Anticommuting sets for the Ising model in a tilted field on a triangle

Each site has a spin ½ with Pauli matrices X, Y, Z, and a string is a product of these. Enclose the lowest eigenvalue E₀ of
  (a) H = Z₁Z₂ + Z₁Z₃ + Z₂Z₃ − 3X₁ − 3X₂ − 3X₃ − Z₁ − Z₂ − Z₃
  (b) H = −Z₁Z₂ − Z₁Z₃ − Z₂Z₃ − X₁ − X₂ − X₃ − Z₁ − Z₂ − Z₃
  (c) H = −Z₁Z₂ − Z₁Z₃ − Z₂Z₃ − 3X₁ − 3X₂ − 3X₃ − Z₁ − Z₂ − Z₃

Bounds are rounded outwards (lower ones down, upper ones up). Percentages come from the rounded numbers as printed.

(a) Giving each term its own lowest eigenvalue, E₀ ≥ −15. These terms anticommute:
  Z₁Z₂ with X₁, X₂
  Z₁Z₃ with X₁, X₃
  Z₂Z₃ with X₂, X₃
  X₁ with Z₁
  X₂ with Z₂
  X₃ with Z₃
A sum Σ aP of mutually anticommuting strings squares to Σ a², so it is at least −√(Σ a²). Splitting the terms into such groups,
  −3X₁ − Z₁ ≥ −√(9 + 1) = −√10
  −3X₂ − Z₂ ≥ −√(9 + 1) = −√10
  −3X₃ − Z₃ ≥ −√(9 + 1) = −√10
  Z₁Z₂ + Z₁Z₃ + Z₂Z₃ ≥ −3 (term by term)
and E₀ ≥ −3 − 3√10 ≥ −12.4869.

Putting a = ⟨P⟩ gives Σ⟨P⟩² ≤ 1 on any such set. These inequalities can be added with weights, even where the sets overlap. The weighted sets
  1 × {X₁, Z₁}
  1 × {X₂, Z₂}
  1 × {Z₁Z₂, X₁}
  1 × {X₃, Z₃}
  1 × {Z₁Z₃, X₃}
  1 × {Z₂Z₃, X₂}
add up to ⟨Z₁Z₂⟩² + ⟨Z₁Z₃⟩² + ⟨Z₂Z₃⟩² + 2⟨X₁⟩² + 2⟨X₂⟩² + 2⟨X₃⟩² + ⟨Z₁⟩² + ⟨Z₂⟩² + ⟨Z₃⟩² ≤ 6. By Cauchy–Schwarz, with each squared coupling divided by its coefficient in that sum,
  ⟨H⟩² ≤ 6·(1 + 1 + 1 + 9/2 + 9/2 + 9/2 + 1 + 1 + 1) = 117,
so E₀ ≥ −3√13 ≥ −10.8167.

For an upper bound, take the state (unnormalized, with Z = 1 on ↑):
  4|↑↑↑⟩ + 4|↑↑↓⟩ + 4|↑↓↑⟩ + 3|↑↓↓⟩ + 4|↓↑↑⟩ + 3|↓↑↓⟩ + 3|↓↓↑⟩ + 2|↓↓↓⟩ on sites 1, 2 and 3, with ⟨X₁⟩ = ⟨X₂⟩ = ⟨X₃⟩ = 92/95, ⟨Z₁⟩ = ⟨Z₂⟩ = ⟨Z₃⟩ = 1/5, ⟨Z₁Z₂⟩ = ⟨Z₁Z₃⟩ = ⟨Z₂Z₃⟩ = −1/19
This gives ⟨H⟩ = −1/19 − 1/19 − 1/19 − 3·(92/95) − 3·(92/95) − 3·(92/95) − 1/5 − 1/5 − 1/5 = −180/19 ≤ −9.4736.

Hence −10.8167 ≤ E₀ ≤ −9.4736, a gap of 14% of the trial energy's depth below the spectrum's mean (at 0). Numerically (uncertified) E₀ ≈ −9.4911, so the lower bound has 99% of the slack. In the numerical ground state the sets have Σ⟨P⟩² ≈ 0.96, 0.96, 0.94, 0.96, 0.94, 0.94. Equality in the bound would need, among other things, ⟨Z₁Z₂⟩ ≈ −0.55, ⟨Z₁Z₃⟩ ≈ −0.55 and ⟨Z₂Z₃⟩ ≈ −0.55, where that state has −0.08, −0.08 and −0.08.

(b) Term by term, E₀ ≥ −9. Grouping the terms,
  −X₁ − Z₁ ≥ −√(1 + 1) = −√2
  −X₂ − Z₂ ≥ −√(1 + 1) = −√2
  −X₃ − Z₃ ≥ −√(1 + 1) = −√2
  −Z₁Z₂ − Z₁Z₃ − Z₂Z₃ ≥ −3 (term by term)
and E₀ ≥ −3 − 3√2 ≥ −7.2427.

The weighted sets
  1 × {X₁, Z₁}
  1 × {X₂, Z₂}
  1 × {Z₁Z₂, X₁}
  1 × {X₃, Z₃}
  1 × {Z₁Z₃, X₃}
  1 × {Z₂Z₃, X₂}
add up to ⟨Z₁Z₂⟩² + ⟨Z₁Z₃⟩² + ⟨Z₂Z₃⟩² + 2⟨X₁⟩² + 2⟨X₂⟩² + 2⟨X₃⟩² + ⟨Z₁⟩² + ⟨Z₂⟩² + ⟨Z₃⟩² ≤ 6. By Cauchy–Schwarz,
  ⟨H⟩² ≤ 6·(1 + 1 + 1 + 1/2 + 1/2 + 1/2 + 1 + 1 + 1) = 45,
so E₀ ≥ −3√5 ≥ −6.7083.

For an upper bound, take these blocks side by side:
  6|↑⟩ + |↓⟩ on site 1, with ⟨X₁⟩ = 12/37, ⟨Z₁⟩ = 35/37
  6|↑⟩ + |↓⟩ on site 2, with ⟨X₂⟩ = 12/37, ⟨Z₂⟩ = 35/37
  6|↑⟩ + |↓⟩ on site 3, with ⟨X₃⟩ = 12/37, ⟨Z₃⟩ = 35/37
A term's mean is the product of its parts' means in the blocks. This gives ⟨H⟩ = −(35/37)·(35/37) − (35/37)·(35/37) − (35/37)·(35/37) − 12/37 − 12/37 − 12/37 − 35/37 − 35/37 − 35/37 = −8892/1369 ≤ −6.4952.

Hence −6.7083 ≤ E₀ ≤ −6.4952, a gap of 3.3% of the trial energy's depth below the spectrum's mean (at 0). Numerically E₀ ≈ −6.4998, so the lower bound has 98% of the slack. In the ground state the sets have Σ⟨P⟩² ≈ 1.00, 1.00, 0.91, 1.00, 0.91, 0.91. Equality in the bound would need, among other things, ⟨X₁⟩ ≈ 0.45, ⟨X₂⟩ ≈ 0.45 and ⟨X₃⟩ ≈ 0.45, where that state has 0.33, 0.33 and 0.33.

(c) Term by term, E₀ ≥ −15. Grouping the terms,
  −3X₁ − Z₁ ≥ −√(9 + 1) = −√10
  −3X₂ − Z₂ ≥ −√(9 + 1) = −√10
  −3X₃ − Z₃ ≥ −√(9 + 1) = −√10
  −Z₁Z₂ − Z₁Z₃ − Z₂Z₃ ≥ −3 (term by term)
and E₀ ≥ −3 − 3√10 ≥ −12.4869.

The weighted sets
  1 × {X₁, Z₁}
  1 × {X₂, Z₂}
  1 × {Z₁Z₂, X₁}
  1 × {X₃, Z₃}
  1 × {Z₁Z₃, X₃}
  1 × {Z₂Z₃, X₂}
add up to ⟨Z₁Z₂⟩² + ⟨Z₁Z₃⟩² + ⟨Z₂Z₃⟩² + 2⟨X₁⟩² + 2⟨X₂⟩² + 2⟨X₃⟩² + ⟨Z₁⟩² + ⟨Z₂⟩² + ⟨Z₃⟩² ≤ 6. By Cauchy–Schwarz,
  ⟨H⟩² ≤ 6·(1 + 1 + 1 + 9/2 + 9/2 + 9/2 + 1 + 1 + 1) = 117,
so E₀ ≥ −3√13 ≥ −10.8167.

For an upper bound, take the state:
  6|↑↑↑⟩ + 3|↑↑↓⟩ + 3|↑↓↑⟩ + 2|↑↓↓⟩ + 3|↓↑↑⟩ + 2|↓↑↓⟩ + 2|↓↓↑⟩ + 2|↓↓↓⟩ on sites 1, 2 and 3, with ⟨X₁⟩ = ⟨X₂⟩ = ⟨X₃⟩ = 68/79, ⟨Z₁⟩ = ⟨Z₂⟩ = ⟨Z₃⟩ = 37/79, ⟨Z₁Z₂⟩ = ⟨Z₁Z₃⟩ = ⟨Z₂Z₃⟩ = 27/79
This gives ⟨H⟩ = −27/79 − 27/79 − 27/79 − 3·(68/79) − 3·(68/79) − 3·(68/79) − 37/79 − 37/79 − 37/79 = −804/79 ≤ −10.1772.

Hence −10.8167 ≤ E₀ ≤ −10.1772, a gap of 6.3% of the trial energy's depth below the spectrum's mean (at 0). Numerically E₀ ≈ −10.1990, so the lower bound has 97% of the slack. In the ground state the sets have Σ⟨P⟩² ≈ 0.97, 0.97, 0.83, 0.97, 0.83, 0.83. Equality in the bound would need, among other things, ⟨Z₁Z₂⟩ ≈ 0.55, ⟨Z₁Z₃⟩ ≈ 0.55 and ⟨Z₂Z₃⟩ ≈ 0.55, where that state has 0.39, 0.39 and 0.39.